Which orbitals give the best lower bound from a few operators: one Cl–F σ bond and one lone pair of ClF at 2.55 Å

ClF, with its nuclei 2.55 Å apart along z. We keep 4 electrons in 3 atom-centred combinations of RHF/cc-pVDZ orbitals, and freeze the other 22. They are 1 = px(F), 2 = p(Cl→F), 3 = p(F→Cl).

Let a_p and b_p remove an up and a down electron from orbital p, and E_pq = a_p†a_q + b_p†b_q. Then H = Σ h_pq E_pq + ½ Σ (pq|rs) (E_pq E_rs − δ_qr E_ps) is defined by these rounded integrals, with h_pq = h_qp and (pq|rs) = (qp|rs) = (rs|pq). Any others are set to zero. That can drop small repulsion integrals, apart from their mean field, which we add to h. With that and the rounding, this H is only a model of the active space. Energies are in millihartree.
h11 = −2671, h22 = −1251, h33 = −2663, h23 = −19
(11|11) = 916, (11|22) = 227, (11|33) = 809, (22|22) = 530, (22|33) = 245, (33|33) = 885
(13|13) = 45, (23|23) = 4
(11|23) = −15, (33|23) = −15

E₀ is the lowest energy of this finite-basis H for N↑ = 2 up and N↓ = 2 down electrons. Write u_p = a_p†a_p and d_p = b_p†b_p for the occupations. ⟨H⟩ is linear in the moments, the expectation values of normal-ordered products, which make up the reduced density matrices (RDMs). As H is real, we can take the state to be real, so that a product and its adjoint have the same moment. We also average every state over exchanging up and down, so that ⟨d1⟩ = ⟨u1⟩ and so on. Minimizing ⟨H⟩ over all values of the moments that meet a chosen set of necessary conditions is a semidefinite program, and gives a lower bound (the variational 2-RDM method, or bootstrap).

The N-representability conditions that we impose are:
- Sum rules: ⟨(N↑ − 2)X⟩ = ⟨(N↓ − 2)X⟩ = 0, where X is 1, a_p†a_q or b_p†b_q.
- Box bounds: a product of occupations has a moment between 0 and 1, and any other moment is within ±0.5.
- ⟨A†A⟩ ≥ 0 for each single operator A that is a product of one or two creators or annihilators.
- The square O†O has ⟨O†O⟩ ≥ 0 for every real combination O of the operators in a chosen basis, so that their moment matrix ⟨A†B⟩ is positive semidefinite. It has a block for each way of changing N↑ and N↓, up to exchanging them: a†a (with b†b and 1), a†b, aa, ba, a†a†, a†b†, a and a†. Complete blocks give the P (pair), Q (hole pair) and G (particle–hole) conditions. With only two holes, Q alone would already be exact.

This H is small enough to diagonalize, so we do that first. To make a trial state, we take the main kets of the exact lowest state, and optimize and round their amplitudes. This trial state, which we don't normalize, gives an upper bound. In its kets, pq creates the singlet pair a_p†b_q† + a_q†b_p†, and pp creates a_p†b_p†.
ψ = 20|11 23⟩ + 7|11 33⟩ + 3|11 22⟩
Its energy is U ≈ −6093.672, and its correlation energy, counted from the determinant of its most occupied natural orbitals, is 138. The orbitals hold 2.00, 0.95 and 1.05 electrons. By the gap we mean U minus the lower bound, and by a gain or loss a rise or fall of the lower bound. We also solve with complete blocks beforehand, and use that bound and E₀ to judge our progress and decide when to stop.

We start with an empty basis. The bound is then −6303.0.

A complete block is the same condition in any orbitals, but a few operators are not, and nor are the box bounds. We add up to 14 operators in these orbitals, and then start again in localized orbitals that span the same space. To set that budget, we made a first run in each set of orbitals, not shown here. Each could go past 14 operators while its gap was still large, but had to stop once it had 26 or more. They added 10 and 9 respectively. We took the smallest number, but at least 14. At each step we look for single operators or small groups that would rule out the current minimizer, and shortlist them, mainly by cheap estimates that use ψ. We try each candidate by solving again, and keep the one that raises the bound most per operator. Those that we show or work through are picked afterwards: the winner, and a sample that favours large gains and violations. Choices are made before rounding, and ties or very near ties are broken arbitrarily. Gains, losses and computed bounds follow from the rounded gaps, so a very small gain or loss shows as zero. Moments, matrix entries, weights and other diagnostics are each rounded from unrounded values, so they can disagree in the last digits, or show as zero when small. Numbers are computed in floating point unless they are called proved. Proved bounds are rounded outwards, and the windows between them come from the printed numbers, as do percentages. By the minimizer we mean the optimal moments, taken near their analytic centre if they aren't unique.

The dual solution is a certificate: it writes ⟨H⟩ as the bound plus nonnegative terms, such as weighted squares. A term's slack is its value in ψ, so the slacks add up to the gap and show where the bound, or ψ, falls short. In a tight certificate, an operator's square can therefore have a large weight only if the operator nearly annihilates ψ. A certificate's split into squares isn't unique, so squares that we quote in different places can come from different splits. In tables, O combines the new operators, and perhaps some already in the basis, so that its square has a negative average at the minimizer.

Step 1. The gap is 209.3. We try 22 candidates, and show 7.
Terms with most slack, taking at most one from each block: 90(0.5 + ⟨a1†b3†b1a3⟩) has 45; 90(0.5 + ⟨a1†b1†b3a3⟩) has 45.
The off-diagonal moments that lower the minimizer's energy most, relative to ψ, are ⟨a1†b3†b1a3⟩ = −0.5 (0.00 in ψ; coefficient 90 in ⟨H⟩, counting every term with this moment), ⟨a1†b1†b3a3⟩ = −0.5 (0.00 in ψ; coefficient 90 in ⟨H⟩) and ⟨a2†a3⟩ = 0.5 (0.23 in ψ; coefficient −76 in ⟨H⟩).
add | O | ⟨O†O⟩ | in ψ | gain
a3†a2, d1, b3†b2 | a3†a2 + b3†b2 − 0.7 d1 | −2.2 | 1.7 | 12.0
a2a1, a3a1 | a2a1 − 0.6 a3a1 | −0.42 | 0.39 | 9.0
a1†b1†, a2†b2†, a3†b3† | a3†b3† + 0.7 a1†b1† + 0.7 a2†b2† | −1.4 | 0.07 | 49.0
a1†b1†, a3†b3† | a1†b1† + a3†b3† | −1.0 | 0.01 | 45.0
a1†b3†, a3†b1† | a1†b3† + a3†b1† | −1.0 | 0 | 45.0
a2†b2†, a2†b3†, a3†b2† | a2†b2† + a2†b3† + a3†b2† | −3.0 | 1.3 | 34.0
a2†b2†, a3†b3† | a2†b2† + a3†b3† | −1.0 | 0.12 | 4.0
We keep a1†b1† and a3†b3†.

Step 2. The gap is 164.3. We try 22 candidates, and show 12.
(a) The minimizer has ⟨a1†b3†b1a3⟩ = −0.5 (0.00 in ψ; coefficient 90 in ⟨H⟩), ⟨u3⟩ = 1 (0.52 in ψ), ⟨u1⟩ = 0.5 and ⟨u1d3⟩ = 0.5. For O = a1†b3† + a3†b1†,
⟨O†O⟩ = 2[1 − ⟨u1⟩ − ⟨u3⟩ + ⟨u1d3⟩] + 2⟨a1†b3†b1a3⟩ = 0.00 − 1.00 = −1.00, against 0 in ψ.
Adding a1†b3† and a3†b1† would constrain ⟨a1†b3†b1a3⟩, whose box-bound term has slack 45. They gain 45.0, though neither helps alone.
(b) The minimizer has ⟨a2†b3†b2a3⟩ = −0.5 (0.47 in ψ; coefficient 8 in ⟨H⟩), ⟨a2†a3⟩ = 0.5 (0.23 in ψ; coefficient −76 in ⟨H⟩), ⟨u2⟩ = 0.5, ⟨u2d2⟩ = 0, ⟨u2d3⟩ = 0.5 and ⟨d2a2†a3⟩ = 0. For O = a2†b2† + a2†b3† + a3†b2†,
⟨O†O⟩ = [1 − 2⟨u2⟩ + ⟨u2d2⟩] + 2[1 − ⟨u2⟩ − ⟨u3⟩ + ⟨u2d3⟩] + 4[⟨d2a2†a3⟩ − ⟨a2†a3⟩] + 2⟨a2†b3†b2a3⟩ = 0.00 + 0.00 − 2.00 − 1.00 = −3.00, against 1.3 in ψ.
Adding a2†b2†, a2†b3† and a3†b2† would constrain ⟨d3a2†a3⟩, ⟨a2†a3⟩, ⟨a2†b3†b2a3⟩ and ⟨a2†b2†b3a3⟩, whose box-bound terms have slack 20 + 18 + 8 + 4 = 50. They gain 38.0, and separately they gain 4.0, 0.0 and 0.0.
(c) For O = a3† + 0.6 a2†,
⟨O†O⟩ = [1 − ⟨u3⟩] + 0.36[1 − ⟨u2⟩] − 1.2⟨a2†a3⟩ = 0.00 + 0.18 − 0.60 = −0.42, against 0.39 in ψ.
Adding a2† and a3† would constrain ⟨a2†a3⟩, whose box-bound term has slack 18. They gain 9.0.
Gains from other candidates: a2†a1 and a3†a1 → 9.0; a3†a1 and b3†b1 → 9.0; a3†a2, d1 and b3†b2 → 12.0; d1 and b3†b2 → 5.5; a1†b1 and a3†b3 → 26.5; a2†b1 and a3†b1 → 9.0; a2†b3, a3†b2 and a3†b3 → 55.8; a2a1 and a3a1 → 9.0; a2†b2† → 4.0.
We keep a1†b3† and a3†b1†. Since a1†b3† puts an electron into the nearly full px(F), it nearly annihilates ψ, and its square averages to about 0 there. The new certificate has a1†b3† in the square of a1†b3† + 0.22 a3†b1†, with weight 208, and its cross terms with a1†b3† supply all of the coefficient 90 of ⟨a1†b3†b1a3⟩ in ⟨H⟩.

Step 3. The gap is 119.3. We try 22 candidates, and show 10.
Terms with most slack: 60(0.5 − ⟨d3a2†a3⟩) has 20; the square of a2†b2† with weight 353 has 20.
(a) The minimizer has ⟨a2†b3†b2a3⟩ = −0.5 (0.47 in ψ; coefficient 8 in ⟨H⟩), ⟨u2u3⟩ = 0.5 (0.00 in ψ), ⟨u1⟩ = 0.5, ⟨u2⟩ = 0.5, ⟨u1a2†a3⟩ = 0.5 and ⟨d1a2†a3⟩ = 0.5. For O = a3†a2 + b3†b2 − 0.7 u1,
⟨O†O⟩ = 2[⟨u2⟩ − ⟨u2u3⟩] + 0.49⟨u1⟩ + 2⟨a2†b3†b2a3⟩ − 1.4⟨u1a2†a3⟩ − 1.4⟨d1a2†a3⟩ = 0.00 + 0.25 − 1.00 − 0.70 − 0.70 = −2.15, against 1.7 in ψ.
Adding u1, a3†a2 and b3†b2 would constrain ⟨u1a2†a3⟩, ⟨d1a2†a3⟩ and ⟨a2†b3†b2a3⟩, whose box-bound terms have slack 18 + 16 + 8 = 42. They gain 12.0.
(b) The minimizer has ⟨u3d3⟩ = 1 (0.06 in ψ), ⟨d3a2†a3⟩ = 0.5 (0.16 in ψ; coefficient −60 in ⟨H⟩), ⟨u3⟩ = 1, ⟨u2d2⟩ = 0, ⟨u2d3⟩ = 0.5, ⟨a2†a3⟩ = 0.5 and ⟨d2a2†a3⟩ = 0. For O = a3†b3 − 0.7 a2†b2 + 0.7 a2†b3,
⟨O†O⟩ = [⟨u3⟩ − ⟨u3d3⟩] + 0.49[⟨u2⟩ − ⟨u2d2⟩] + 0.49[⟨u3⟩ − ⟨u2d3⟩] + 1.4⟨a2†b3†b2a3⟩ − 1.4⟨d3a2†a3⟩ − 0.98[⟨a2†a3⟩ − ⟨d2a2†a3⟩] = 0.00 + 0.25 + 0.25 − 0.70 − 0.70 − 0.49 = −1.39, against 1.0 in ψ.
Adding a2†b2, a2†b3 and a3†b3 would constrain ⟨d3a2†a3⟩, ⟨a2†a3⟩ and ⟨a2†b3†b2a3⟩, whose box-bound terms have slack 20 + 18 + 8 = 46. They gain 24.0.
(c) The minimizer has ⟨a2†b2†b3a3⟩ = −0.5 (0.02 in ψ; coefficient 8 in ⟨H⟩). For O = a2†b2† + a3†b3†,
⟨O†O⟩ = [1 − 2⟨u2⟩ + ⟨u2d2⟩] + [1 − 2⟨u3⟩ + ⟨u3d3⟩] + 2⟨a2†b2†b3a3⟩ = 0.00 + 0.00 − 1.00 = −1.00, against 0.12 in ψ.
Adding a2†b2† would constrain ⟨a2†b2†b3a3⟩, whose box-bound term has slack 4. It gains 4.0. The new minimizer satisfies this square mainly by moving ⟨a2†b2†b3a3⟩ from −0.5 to 0.
Gains from other candidates: u1 and b3†b2 → 5.5; a3†a2, d1 and b3†b2 → 12.0; a2†b2, a2†b3, a3†b2 and a3†b3 → 74.6; a2†b3, a3†b2 and a3†b3 → 55.8; a2a1 and a3a1 → 9.0; a2†b2†, a2†b3† and a3†b2† → 38.0; a2† and a3† → 9.0.
We keep a2†b2, a2†b3, a3†b2 and a3†b3. The new certificate has a2†b2 in the square of a3†b2 + 0.37 a2†b3 + 0.18 a3†b3 − 0.06 a2†b2, with weight 369, and its cross terms with a2†b2 supply all of the coefficient 8 of ⟨a2†b3†b2a3⟩ in ⟨H⟩.

If a square averages to −v at the minimizer, forcing it up to zero should raise the bound by about kv²/2, where k is its stiffness. A new operator often gains more than that, since it allows other squares too. One extra solve gives the stiffness of every square: 1/k = gᵀ(∇²Φ)⁻¹g, where g is the gradient of that average with respect to the independent moments, and Φ = −μ Σ log det is the interior-point solver's barrier, summed over the blocks and scalar inequalities, at the central path's point with μ = gap/200. These estimates can be a poor guide, so we leave them out at steps where box bounds account for much of the gap, and out of a step's table, or its set of worked examples, if that has an estimate far above the gap.

Step 4. The gap is 44.7. We try 13 candidates, and show 6.
(a) The minimizer has ⟨u3⟩ = 0.76 (0.52 in ψ). For A = a2†b2† and B = a3†b3†,
⟨A†A⟩ = 1 − 2⟨u2⟩ + ⟨u2d2⟩ = 0
⟨A†B⟩ = ⟨a2†b2†b3a3⟩ = 0.036, ⟨B†B⟩ = 1 − 2⟨u3⟩ + ⟨u3d3⟩ = 0.01
So O = A − 0.9B has ⟨O†O⟩ = −0.057, against 0.022 in ψ.
Adding a2†b2† would give the enlarged matrix the lowest eigenvalue −0.033, whose eigenvector's square has stiffness 5200, which suggests a gain of 2.8. It gains 3.1.
(b) The minimizer has ⟨u3⟩ = 0.76 (0.52 in ψ), ⟨u2⟩ = 0.503 (0.477 in ψ), ⟨a2†a3⟩ = 0.28 (0.23 in ψ; coefficient −76 in ⟨H⟩), ⟨u2d2⟩ = 0.01, ⟨u2d3⟩ = 0.50 and ⟨d2a2†a3⟩ = 0.02. For O = a2†b2† + 0.6 a2†b3†,
⟨O†O⟩ = [1 − 2⟨u2⟩ + ⟨u2d2⟩] + 0.36[1 − ⟨u2⟩ − ⟨u3⟩ + ⟨u2d3⟩] + 1.2[⟨d2a2†a3⟩ − ⟨a2†a3⟩] = 0.00 + 0.09 − 0.31 = −0.22, against 0.029 in ψ.
Adding a2†b2† and a2†b3† would give eigenvalue −0.17 and stiffness 4200, so we expect 61, except that a gain can't exceed the gap. They gain 44.6, and separately they gain 3.1 and 0.0.
(c) The minimizer has ⟨u1⟩ = 0.74 (1.00 in ψ), ⟨u2u3⟩ = 0.26 (0.00 in ψ), ⟨d1a2†a3⟩ = 0.293 (0.23 in ψ; coefficient −60 in ⟨H⟩) and ⟨u1d2⟩ = 0.503. For O = a3†a2 − d1 + 0.9 u2,
⟨O†O⟩ = [⟨u2⟩ − ⟨u2u3⟩] + ⟨u1⟩ + 0.81⟨u2⟩ − 2⟨d1a2†a3⟩ − 1.8⟨u1d2⟩ = 0.243 + 0.740 + 0.407 − 0.586 − 0.905 = −0.101, against 0.54 in ψ.
Adding u2, a3†a2 and d1 would give eigenvalue −0.037 and stiffness 2100, so we expect 1.4. They gain 1.3.
Gains from other candidates: u2, d1 and b3†b2 → 0.2; a2†b1 and a3†b1 → 1.3; a2†b2† and a3†b2† → 44.6.
We keep a2†b2† and a2†b3†. To see why a2†b2† and a2†b3† go together, note that a2†b2†|11 33⟩ = −a2†b3†|11 23⟩. These kets have amplitudes 7 and 20 in ψ, so they cancel in a2†b2† + 0.35 a2†b3†. Its square averages to 0 in ψ, against 0.057 for a2†b2† alone. The new certificate has a2†b3† in the square of a2†b2† + 0.31 a2†b3† − 0.2 a3†b3†, with weight 355, and its cross terms with a2†b3† supply −43 of the coefficient −60 of ⟨d3a2†a3⟩ in ⟨H⟩.

With 10 operators added, the bound is −6093.749 and the gap is 0.077. We stop here, because little is left to gain in this way.

For a proof in whole numbers, we take the conditions that we chose, and leave out operators or split blocks wherever that loses little. We then search for whole numbers near their sum-of-squares certificate for 10⟨H⟩, by lattice reduction and simulated annealing. Each Gram matrix Z below is given by its lower triangle. It is positive semidefinite, since in Gaussian elimination every pivot is positive, and so Σ Z_AB ⟨A†B⟩ ≥ 0.

a3†b2: 5737
a2†b3: −924 172
a2†b2: 930 −157 164
a3†b3: −307 50 −40 26
Pivots: 5737, 23, 11, 0.58

a1†b1†: 6528
a2†b2†: 0 3556
a2†b3†: 0 1073 326
a3†b3†: 450 −884 −257 301
Pivots: 6528, 3556, 2.2, 7.7

a1†b3†: 2497
a3†b1†: 450 2476
Pivots: 2497, 2395

Sum rules: (N↑ − 2)(−22627 + 7500 u1 − 2960 u2 − 600 a2†a3 + 7780 u3 + 2632 d1 + 1908 d2 − 600 b2†b3 + 8575 d3)
Subtract the averages of all these from 10⟨H⟩. For example, these coefficients of 10⟨H⟩ split as follows:
⟨u1⟩: −53420 = −18029 (a†b†) − 35391 (sum rules)
⟨a2†a3⟩: −760 = −928 (a†b) − 1632 (a†b†) + 1800 (sum rules)
⟨u3⟩: −53260 = 198 (a†b) − 5901 (a†b†) − 47557 (sum rules)
⟨u1a2†a3⟩: −600 = −600 (sum rules)
⟨d1a2†a3⟩: −600 = −600 (sum rules)
⟨a1†b3†b1a3⟩: 900 = 900 (a†b†)
⟨a1†b1†b3a3⟩: 900 = 900 (a†b†)
⟨a2†b3†b2a3⟩: 80 = 80 (a†b)
⟨a2†b2†b3a3⟩: 80 = 1848 (a†b) − 1768 (a†b†)
⟨d3a2†a3⟩: −600 = 514 (a†b) − 514 (a†b†) − 600 (sum rules)
Every moment cancels, and the remainder is −60938.
So E₀ ≥ −60938/10. The computed bound was −6093.749, so this shorter proof gives up 0.051.

With the trial state, we have proved −6093.800 ≤ E₀ ≤ −6093.672, a window of 0.128, or 0.093% of ψ's correlation energy. Our earlier diagonalization gave E₀ ≈ −6093.750, so the lower bound is off by 0.050 and the upper by 0.078.

Now take localized orbitals. In terms of the first set of orbitals χ, they are:
1 = p(F) ≈ χ1
2 = σ(Cl–F) ≈ 0.62χ2 + 0.78χ3
3 = σ*(Cl–F) ≈ 0.78χ2 − 0.62χ3
The integrals are rounded afresh, so E₀ may change a little:
h11 = −2672, h22 = −2135, h33 = −1778, h23 = 684
(11|11) = 916, (11|22) = 569, (11|33) = 467, (22|22) = 513, (22|33) = 464, (33|33) = 463
(12|12) = 26, (13|13) = 19, (23|23) = 223
(11|23) = −287, (22|23) = −132, (33|23) = −45
(12|13) = −22

As before, we first diagonalize H, solve with complete blocks, and make a trial state:
ψ = 10|11 22⟩ − 6|11 33⟩ + |11 23⟩
Its energy is U ≈ −6094.768, and its correlation energy, counted from its first ket, is 134. The orbitals hold 2.00, 1.46 and 0.54 electrons.

With the same starting basis, the bound is −7224.

Step 1. The gap is 1129. We try 22 candidates, and show 13.
Terms with most slack: 658(0.5 + ⟨d3a2†a3⟩) has 300; 446(0.5 + ⟨a2†b3†b2a3⟩) has 226; 310(0.5 + ⟨d2a2†a3⟩) has 177.
(a) The minimizer has ⟨d1a2†a3⟩ = 0.5 (0.03 in ψ; coefficient −1148 in ⟨H⟩), ⟨a1†b2†b1a2⟩ = −0.5 (0.00 in ψ; coefficient 52 in ⟨H⟩), ⟨a1†b2†b1a3⟩ = 0.5 (0.00 in ψ; coefficient −88 in ⟨H⟩), ⟨u1⟩ = 1, ⟨u2⟩ = 1, ⟨u3⟩ = 0, ⟨u1d2⟩ = 1, ⟨u1d3⟩ = 0 and ⟨a2†a3⟩ = −0.25. For O = a2†b1† − a3†b1† + 0.9 a1†b2†,
⟨O†O⟩ = 1.81[1 − ⟨u1⟩ − ⟨u2⟩ + ⟨u1d2⟩] + [1 − ⟨u1⟩ − ⟨u3⟩ + ⟨u1d3⟩] − 2[⟨d1a2†a3⟩ − ⟨a2†a3⟩] + 1.8⟨a1†b2†b1a2⟩ − 1.8⟨a1†b2†b1a3⟩ = 0.00 + 0.00 − 1.50 − 0.90 − 0.90 = −3.30, against 0 in ψ.
Adding a1†b2†, a2†b1† and a3†b1† would constrain ⟨d1a2†a3⟩, ⟨a1†b2†b1a3⟩ and ⟨a1†b2†b1a2⟩, whose box-bound terms have slack 146 + 44 + 26 = 216. They gain 478.
(b) The minimizer has ⟨d3a2†a3⟩ = −0.5 (−0.04 in ψ; coefficient −180 in ⟨H⟩), ⟨d2a2†a3⟩ = −0.5 (0.07 in ψ; coefficient −528 in ⟨H⟩), ⟨u2d2⟩ = 1, ⟨u2d3⟩ = 0, ⟨u3d3⟩ = 0 and ⟨a2†b2†b3a3⟩ = −0.5. For O = b3a2 + b3a3 + 0.6 b2a2,
⟨O†O⟩ = ⟨u2d3⟩ + ⟨u3d3⟩ + 0.36⟨u2d2⟩ + 2⟨d3a2†a3⟩ + 1.2⟨d2a2†a3⟩ + 1.2⟨a2†b2†b3a3⟩ = 0.00 + 0.00 + 0.36 − 1.00 − 0.60 − 0.60 = −1.84, against 0.01 in ψ.
Adding b2a2, b3a2 and b3a3 would constrain ⟨d3a2†a3⟩, ⟨d2a2†a3⟩ and ⟨a2†b2†b3a3⟩, whose box-bound terms have slack 300 + 177 + 29 = 506. They gain 435.
(c) For O = a1†b2† − a1†b3†,
⟨O†O⟩ = [1 − ⟨u1⟩ − ⟨u2⟩ + ⟨u1d2⟩] + [1 − ⟨u1⟩ − ⟨u3⟩ + ⟨u1d3⟩] − 2[⟨d1a2†a3⟩ − ⟨a2†a3⟩] = 0.00 + 0.00 − 1.50 = −1.50, against 0 in ψ.
Adding a1†b2† and a1†b3† would constrain ⟨d1a2†a3⟩, whose box-bound term has slack 146. They gain 421.
Gains from other candidates: a2†a3, d1 and d2 → 266; a2†a3, b2†b3 and d3 → 177; u3 and b2†b3 → 111; a1†b1, a2†b3 and a3†b3 → 271; a1†b2 and a1†b3 → 363; a2†b2 and a3†b3 → 111; a2†b3 and a3†b3 → 223; b3a2, b2a3 and b3a3 → 367; b2a3 and b3a3 → 144; a1†b2†, a1†b3† and a2†b1† → 478.
We keep a1†b2† and a1†b3†. Since a1†b2† puts an electron into the nearly full p(F), it nearly annihilates ψ, and its square averages to about 0 there. The new certificate has a1†b2† in the square of a1†b2† − 0.53 a1†b3†, with weight 588, and its cross terms with a1†b2† supply −620 of the coefficient −1148 of ⟨d1a2†a3⟩ in ⟨H⟩.

Step 2. The gap is 708. We try 22 candidates, and show 12.
Terms with most slack: 446(0.5 + ⟨a2†b3†b2a3⟩) has 226; 348(0.5 + ⟨d3a2†a3⟩) has 159; the square of a2†b2† with weight 193 has 50.
(a) The minimizer has ⟨a1†b2†b1a2⟩ = −0.5 (0.00 in ψ; coefficient 52 in ⟨H⟩), ⟨u1d2⟩ = 0.5 (0.73 in ψ), ⟨u2⟩ = 0.89 (0.73 in ψ) and ⟨u1⟩ = 0.5. For O = a1†b2† + a2†b1†,
⟨O†O⟩ = 2[1 − ⟨u1⟩ − ⟨u2⟩ + ⟨u1d2⟩] + 2⟨a1†b2†b1a2⟩ = 0.22 − 1.00 = −0.78, against 0 in ψ.
Adding a2†b1† would constrain ⟨a1†b2†b1a3⟩ and ⟨a1†b2†b1a2⟩, whose box-bound terms have slack 44 + 26 = 70. It gains 57.
(b) The minimizer has ⟨a1†b1†b3a2⟩ = 0.5 (0.00 in ψ; coefficient −88 in ⟨H⟩) and ⟨u1d1⟩ = 0 (1.00 in ψ). For A = a1†b1†, B = a2†b3†, C = a3†b2† and D = a2†b2†,
⟨A†A⟩ = 1 − 2⟨u1⟩ + ⟨u1d1⟩ = 0
⟨A†B⟩ = ⟨a1†b1†b3a2⟩ = 0.5, ⟨B†B⟩ = 1 − ⟨u2⟩ − ⟨u3⟩ + ⟨u2d3⟩ = 0
⟨A†C⟩ = ⟨a1†b1†b3a2⟩ = 0.5, ⟨B†C⟩ = ⟨a2†b3†b2a3⟩ = −0.5, ⟨C†C⟩ = 1 − ⟨u2⟩ − ⟨u3⟩ + ⟨u2d3⟩ = 0
⟨A†D⟩ = ⟨a1†b1†b2a2⟩ = −0.5, ⟨B†D⟩ = −⟨a2†a3⟩ + ⟨d2a2†a3⟩ = 0.29, ⟨C†D⟩ = −⟨a2†a3⟩ + ⟨d2a2†a3⟩ = 0.29, ⟨D†D⟩ = 1 − 2⟨u2⟩ + ⟨u2d2⟩ = 0
So O = A − 0.9B − 0.9C + 0.8D has ⟨O†O⟩ = −4.2, against 0.07 in ψ.
Adding a1†b1†, a2†b2†, a2†b3† and a3†b2† would constrain ⟨a2†b3†b2a3⟩, ⟨a1†b1†b3a2⟩ and ⟨a1†b1†b2a2⟩, whose box-bound terms have slack 226 + 44 + 26 = 296. They gain 391.
Gains from other candidates: a2†a3, a3†a2, b2†b3 and b3†b2 → 347; a2†a3 and b2†b3 → 126; a2†a3, b2†b3 and b3†b2 → 285; u3 and b2†b3 → 56; a1†b1, a2†b2, a2†b3 and a3†b3 → 309; a2†b2, a2†b3 and a3†b3 → 246; a2†b2 and a3†b3 → 124; a2†b3 and a3†b2 → 124; b1a1, b3a2 and b2a3 → 44; a1†b1†, a2†b3† and a3†b2† → 199.
We keep a1†b1†, a2†b2†, a2†b3† and a3†b2†. The new certificate has a2†b2† in the square of a2†b2† − 0.41 a2†b3† − 0.41 a3†b2† + 0.12 a1†b1†, with weight 210, and its cross terms with a2†b2† supply −348 of the coefficient −528 of ⟨d2a2†a3⟩ in ⟨H⟩.

Step 3. The gap is 317. We try 22 candidates, and show 8.
(a) The minimizer has ⟨u1d1⟩ = 0 (1.00 in ψ), ⟨a1†b1†b3a3⟩ = −0.5 (0.00 in ψ; coefficient 38 in ⟨H⟩), ⟨u3⟩ = 0.65 (0.27 in ψ), ⟨u1⟩ = 0.5 and ⟨u3d3⟩ = 0.30. For O = a1†b1† + a3†b3†,
⟨O†O⟩ = [1 − 2⟨u1⟩ + ⟨u1d1⟩] + [1 − 2⟨u3⟩ + ⟨u3d3⟩] + 2⟨a1†b1†b3a3⟩ = 0.00 + 0.00 − 1.00 = −1.00, against 0.72 in ψ.
Adding a3†b3† would constrain ⟨a2†b2†b3a3⟩ and ⟨a1†b1†b3a3⟩, whose box-bound terms have slack 29 + 19 = 48. It gains 228.
(b) The minimizer has ⟨a1†b2†b1a3⟩ = 0.5 (0.00 in ψ; coefficient −88 in ⟨H⟩), ⟨a1†b3†b1a3⟩ = −0.5 (0.00 in ψ; coefficient 38 in ⟨H⟩), ⟨u2d3⟩ = 0.5 (0.01 in ψ) and ⟨d3a2†a3⟩ = −0.23. For O = a2†b3 + 0.9 a1†b1 − 0.8 a3†b3,
⟨O†O⟩ = [⟨u3⟩ − ⟨u2d3⟩] + 0.81[⟨u1⟩ − ⟨u1d1⟩] + 0.64[⟨u3⟩ − ⟨u3d3⟩] − 1.8⟨a1†b2†b1a3⟩ + 1.6⟨d3a2†a3⟩ + 1.44⟨a1†b3†b1a3⟩ = 0.15 + 0.41 + 0.22 − 0.90 − 0.37 − 0.72 = −1.21, against 0.20 in ψ.
Adding a1†b1, a2†b3 and a3†b3 would constrain ⟨a1†b2†b1a3⟩ and ⟨a1†b3†b1a3⟩, whose box-bound terms have slack 44 + 19 = 63. They gain 53.
Gains from other candidates: a2†a1, a3†a1 and b2†b1 → 8; a3†a1 and b2†b1 → 8; a3†a2 and b2†b3 → 8; b1a1 and b3a3 → 11; a2†b1† → 57; a3†b1† → 55.
We keep a3†b3†, which puts a pair into σ*(Cl–F). Note that a2†b2†|11 33⟩ = a3†b3†|11 22⟩. These kets have amplitudes −6 and 10 in ψ, so they cancel in a2†b2† + 0.6 a3†b3†. Its square averages to 0 in ψ, against 0.26 for a2†b2† alone. The new certificate has a3†b3† in the square of a2†b2† + 0.6 a3†b3† + 0.09 a1†b1†, with weight 371, and its cross terms with a3†b3† supply all of the coefficient 446 of ⟨a2†b2†b3a3⟩ in ⟨H⟩.

Step 4. The gap is 89.2. We try 22 candidates.
Terms with most slack: 88(0.5 − ⟨a1†b2†b1a3⟩) has 44; 52(0.5 + ⟨a1†b2†b1a2⟩) has 26; 38(0.5 + ⟨a1†b3†b1a3⟩) has 19.
Off the diagonal, the energy is lowered most by ⟨a1†b2†b1a3⟩ = 0.5 (0.00 in ψ; coefficient −88 in ⟨H⟩), ⟨a1†b2†b1a2⟩ = −0.5 (0.00 in ψ; coefficient 52 in ⟨H⟩), ⟨a1†b3†b1a3⟩ = −0.5 (0.00 in ψ; coefficient 38 in ⟨H⟩) and ⟨d2a2†a3⟩ = 0.081 (0.072 in ψ; coefficient −528 in ⟨H⟩).
As a check, we then solve for each operator not yet in block a†b†, with these gains: a2†b1† → 70.0; a3†b1† → 63.0.
The best of these is also the best of our candidates. We keep a2†b1†, which puts a pair into p(F) and σ(Cl–F). The new certificate has a2†b1† in the square of a1†b3† − 0.98 a2†b1† − 0.59 a1†b2†, with weight 45, and its cross terms with a2†b1† supply all of the coefficient −88 of ⟨a1†b2†b1a3⟩ in ⟨H⟩.

Step 5. The gap is 19.17. We try 4 candidates, and show 3.
Terms with most slack: 38(0.5 + ⟨a1†b3†b1a3⟩) has 19.0.
(a) The minimizer has ⟨a1†b3†b1a3⟩ = −0.5 (0.00 in ψ; coefficient 38 in ⟨H⟩), ⟨u3⟩ = 0.27 and ⟨u1u3⟩ = 0.27. For O = a1†a3 + b1†b3,
⟨O†O⟩ = 2[⟨u3⟩ − ⟨u1u3⟩] + 2⟨a1†b3†b1a3⟩ = 0.00 − 1.00 = −1.00, against 0 in ψ.
Adding a1†a3 and b1†b3 would constrain ⟨a1†b3†b1a3⟩, whose box-bound term has slack 19.0. They gain 1.36. The new minimizer satisfies this square mainly by moving ⟨u3⟩ from 0.27 to 0.65.
(b) The minimizer has ⟨u1⟩ = 1.00 and ⟨u1d3⟩ = 0.27. For O = a1†b3† + a3†b1†,
⟨O†O⟩ = 2[1 − ⟨u1⟩ − ⟨u3⟩ + ⟨u1d3⟩] + 2⟨a1†b3†b1a3⟩ = 0.00 − 1.00 = −1.00, against 0 in ψ.
Adding a3†b1† would constrain ⟨a1†b3†b1a3⟩, whose box-bound term has slack 19.0. It gains 19.00.
Gains from other candidates: a1†b1 and a3†b3 → 4.35.
We keep a3†b1†, which puts a pair into p(F) and σ*(Cl–F).

With 9 operators added, the bound is −6094.935 and the gap is 0.167. We stop here, because little is left to gain in this way.

For a proof in whole numbers, we take the conditions that we chose, and leave out operators or split blocks wherever that loses little. We then search for whole numbers near their sum-of-squares certificate for 4⟨H⟩, by lattice reduction and simulated annealing. Each Gram matrix Z below is given by its lower triangle. It is positive semidefinite, since in Gaussian elimination every pivot is positive, and so Σ Z_AB ⟨A†B⟩ ≥ 0.

a1†b1†: 2620
a2†b2†: 104 1616
a3†b2†: −176 −334 1075
a2†b3†: 0 −362 892 885
a3†b3†: 76 892 20 −20 536
Pivots: 2620, 1612, 997, 132, 0.24

a1†b2†: 1560
a2†b1†: 104 1512
a3†b1†: −108 −987 760
a1†b3†: −949 −68 76 616
Pivots: 1560, 1505, 115, 38

Sum rules: (N↑ − 2)(−6600 + 3000 u1 + 1344 u2 − 4240 a2†a3 + 584 u3 + 1044 d1 + 436 d2 − 720 b2†b3 + 1316 d3)
Subtract the averages of all these from 4⟨H⟩. For example, these coefficients of 4⟨H⟩ split as follows:
⟨a2†a3⟩: 10944 = 5264 (a†b†) + 5680 (sum rules)
⟨u1a2†a3⟩: −4240 = −4240 (sum rules)
⟨d1a2†a3⟩: −4592 = −3872 (a†b†) − 720 (sum rules)
⟨d2a2†a3⟩: −2112 = −1392 (a†b†) − 720 (sum rules)
⟨a2†b3†b2a3⟩: 1784 = 1784 (a†b†)
⟨a2†b2†b3a3⟩: 1784 = 1784 (a†b†)
⟨d3a2†a3⟩: −720 = −720 (sum rules)
Every moment cancels, and the remainder is −24380.
So E₀ ≥ −24380/4. The computed bound was −6094.935, so this shorter proof gives up 0.065.

With the trial state, we have proved −6095.000 ≤ E₀ ≤ −6094.768, a window of 0.232, or 0.17% of ψ's correlation energy. Our earlier diagonalization gave E₀ ≈ −6094.935, so the lower bound is off by 0.065 and the upper by 0.167.

Each set of orbitals has its own trial state, and complete blocks would leave them gaps of 0.077 and 0.167. So to compare them, we give how far each gap is above that:
operators added, at most | atom-centred orbitals | localized orbitals
0 | 209.2 | 1129
2 | 164.2 | 708
4 | 119.2 | 708
6 | 119.2 | 317
8 | 44.6 | 19.00
10 | 0.000 | 0.000
The search in localized orbitals stopped at 9 operators, so its column can't improve beyond that.